The Jordan–Wigner solution of a cluster–Ising model on a pentagon

Each site has a spin ½ with Pauli matrices X, Y, Z, and a string is a product of these. Enclose the lowest eigenvalue E₀ of
  (a) H = X₁Z₂X₃ + X₂Z₃X₄ − X₃Z₄X₅ − X₁X₄Z₅ + Z₁X₂X₅ − 2Y₁Y₂ − 2Y₂Y₃ + 2Y₃Y₄ − 2Y₄Y₅ + 2Y₁Y₅
  (b) H = 2X₁Z₂X₃ + 2X₂Z₃X₄ + 2X₃Z₄X₅ + 2X₁X₄Z₅ + 2Z₁X₂X₅ − Y₁Y₂ − Y₂Y₃ − Y₃Y₄ − Y₄Y₅ − Y₁Y₅
  (c) H = −3X₁Z₂X₃ − 3X₂Z₃X₄ − 3X₃Z₄X₅ − 3X₁X₄Z₅ − 3Z₁X₂X₅ − Y₁Y₂ − Y₂Y₃ − Y₃Y₄ − Y₄Y₅ − Y₁Y₅

Bounds, including intermediate ones, are rounded outwards (lower ones down, upper ones up). Percentages come from the rounded numbers as printed.

(a) Let aⱼ = Z₁⋯Zⱼ₋₁Xⱼ and bⱼ = Z₁⋯Zⱼ₋₁Yⱼ, which all anticommute and square to 1. The parity Π = Z₁Z₂Z₃Z₄Z₅ commutes with H. Then X₁Z₂X₃ = ia₃b₁, X₂Z₃X₄ = ia₄b₂, X₃Z₄X₅ = ia₅b₃, X₁X₄Z₅ = −ia₁b₄Π, Z₁X₂X₅ = −ia₂b₅Π, Y₁Y₂ = ia₁b₂, Y₂Y₃ = ia₂b₃, Y₃Y₄ = ia₃b₄, Y₄Y₅ = ia₄b₅, Y₁Y₅ = −ia₅b₁Π. So H = Σ Mⱼₖ iaⱼbₖ in each sector. Rotating the a's and the b's separately makes M diagonal, so the levels are Σ ±ε over its singular values ε. The level −Σε has Π = sign det M, and each change of a sign flips Π.

For Π = 1, M = [[0, −2, 0, 1, 0], [0, 0, −2, 0, −1], [1, 0, 0, 2, 0], [0, 1, 0, 0, −2], [−2, 0, −1, 0, 0]] and MMᵀ = [[5, 0, 2, −2, 0], [0, 5, 0, 2, 2], [2, 0, 5, 0, −2], [−2, 2, 0, 5, 0], [0, 2, −2, 0, 5]], with characteristic polynomial x⁵ − 25x⁴ + 230x³ − 950x² + 1705x − 1089 = (x − 9)(x² − 8x + 11)². Its roots x = ε² give
  ε² = 9, so ε = 3
  ε² = 4 − √5, so 1.328 < ε < 1.329, twice
  ε² = 4 + √5, so 2.497 < ε < 2.498, twice
As det M = 33, no mode need be excited. The lowest level is at least −1.329 − 1.329 − 2.498 − 2.498 − 3 = −10.654 and at most −10.650.

For Π = −1, M = [[0, −2, 0, −1, 0], [0, 0, −2, 0, 1], [1, 0, 0, 2, 0], [0, 1, 0, 0, −2], [2, 0, −1, 0, 0]] and MMᵀ = [[5, 0, −2, −2, 0], [0, 5, 0, −2, 2], [−2, 0, 5, 0, 2], [−2, −2, 0, 5, 0], [0, 2, 2, 0, 5]], with characteristic polynomial x⁵ − 25x⁴ + 230x³ − 950x² + 1705x − 961 = (x − 1)(x² − 12x + 31)². Its roots x = ε² give
  ε² = 1, so ε = 1
  ε² = 6 − √5, so 1.94 < ε < 1.941, twice
  ε² = 6 + √5, so 2.869 < ε < 2.87, twice
As det M = −31, no mode need be excited. The lowest level is at least −1 − 1.941 − 1.941 − 2.87 − 2.87 = −10.622 and at most −10.618.

So −10.654 ≤ E₀ ≤ −10.650, and the ground state has Π = 1. The term-by-term bound, −15, is 41% deeper than this lower bound.

(b) For Π = 1, M = [[0, −1, 0, −2, 0], [0, 0, −1, 0, −2], [2, 0, 0, −1, 0], [0, 2, 0, 0, −1], [1, 0, 2, 0, 0]] and MMᵀ = [[5, 0, 2, −2, 0], [0, 5, 0, 2, −2], [2, 0, 5, 0, 2], [−2, 2, 0, 5, 0], [0, −2, 2, 0, 5]], with characteristic polynomial x⁵ − 25x⁴ + 230x³ − 950x² + 1705x − 1089 = (x − 9)(x² − 8x + 11)². Its roots x = ε² give
  ε² = 9, so ε = 3
  ε² = 4 − √5, so 1.328 < ε < 1.329, twice
  ε² = 4 + √5, so 2.497 < ε < 2.498, twice
As det M = 33, no mode need be excited. The lowest level is at least −1.329 − 1.329 − 2.498 − 2.498 − 3 = −10.654 and at most −10.650.

For Π = −1, M = [[0, −1, 0, 2, 0], [0, 0, −1, 0, 2], [2, 0, 0, −1, 0], [0, 2, 0, 0, −1], [−1, 0, 2, 0, 0]] and MMᵀ = [[5, 0, −2, −2, 0], [0, 5, 0, −2, −2], [−2, 0, 5, 0, −2], [−2, −2, 0, 5, 0], [0, −2, −2, 0, 5]], with characteristic polynomial x⁵ − 25x⁴ + 230x³ − 950x² + 1705x − 961 = (x − 1)(x² − 12x + 31)². Its roots x = ε² give
  ε² = 1, so ε = 1
  ε² = 6 − √5, so 1.94 < ε < 1.941, twice
  ε² = 6 + √5, so 2.869 < ε < 2.87, twice
As det M = 31, the lowest mode must be excited. The lowest level is at least −1.941 − 1.941 − 2.87 − 2.87 + 1 = −8.622 and at most −8.618.

So −10.654 ≤ E₀ ≤ −10.650, and the ground state has Π = 1. The term-by-term bound, −15, is 41% deeper than this lower bound.

(c) For Π = 1, M = [[0, −1, 0, 3, 0], [0, 0, −1, 0, 3], [−3, 0, 0, −1, 0], [0, −3, 0, 0, −1], [1, 0, −3, 0, 0]] and MMᵀ = [[10, 0, −3, 3, 0], [0, 10, 0, −3, 3], [−3, 0, 10, 0, −3], [3, −3, 0, 10, 0], [0, 3, −3, 0, 10]], with characteristic polynomial x⁵ − 50x⁴ + 955x³ − 8650x² + 36905x − 58564 = (x − 4)(x² − 23x + 121)². Its roots x = ε² give
  ε² = 4, so ε = 2
  ε² = 23/2 − 3√5/2, so 2.854 < ε < 2.855, twice
  ε² = 23/2 + 3√5/2, so 3.854 < ε < 3.855, twice
As det M = −242, the lowest mode must be excited. The lowest level is at least −2.855 − 2.855 − 3.855 − 3.855 + 2 = −11.42 and at most −11.416.

For Π = −1, M = [[0, −1, 0, −3, 0], [0, 0, −1, 0, −3], [−3, 0, 0, −1, 0], [0, −3, 0, 0, −1], [−1, 0, −3, 0, 0]] and MMᵀ = [[10, 0, 3, 3, 0], [0, 10, 0, 3, 3], [3, 0, 10, 0, 3], [3, 3, 0, 10, 0], [0, 3, 3, 0, 10]], with characteristic polynomial x⁵ − 50x⁴ + 955x³ − 8650x² + 36905x − 59536 = (x − 16)(x² − 17x + 61)². Its roots x = ε² give
  ε² = 16, so ε = 4
  ε² = 17/2 − 3√5/2, so 2.268 < ε < 2.269, twice
  ε² = 17/2 + 3√5/2, so 3.442 < ε < 3.443, twice
As det M = −244, no mode need be excited. The lowest level is at least −2.269 − 2.269 − 3.443 − 3.443 − 4 = −15.424 and at most −15.420.

So −15.424 ≤ E₀ ≤ −15.420, and the ground state has Π = −1. The term-by-term bound, −20, is 30% deeper than this lower bound.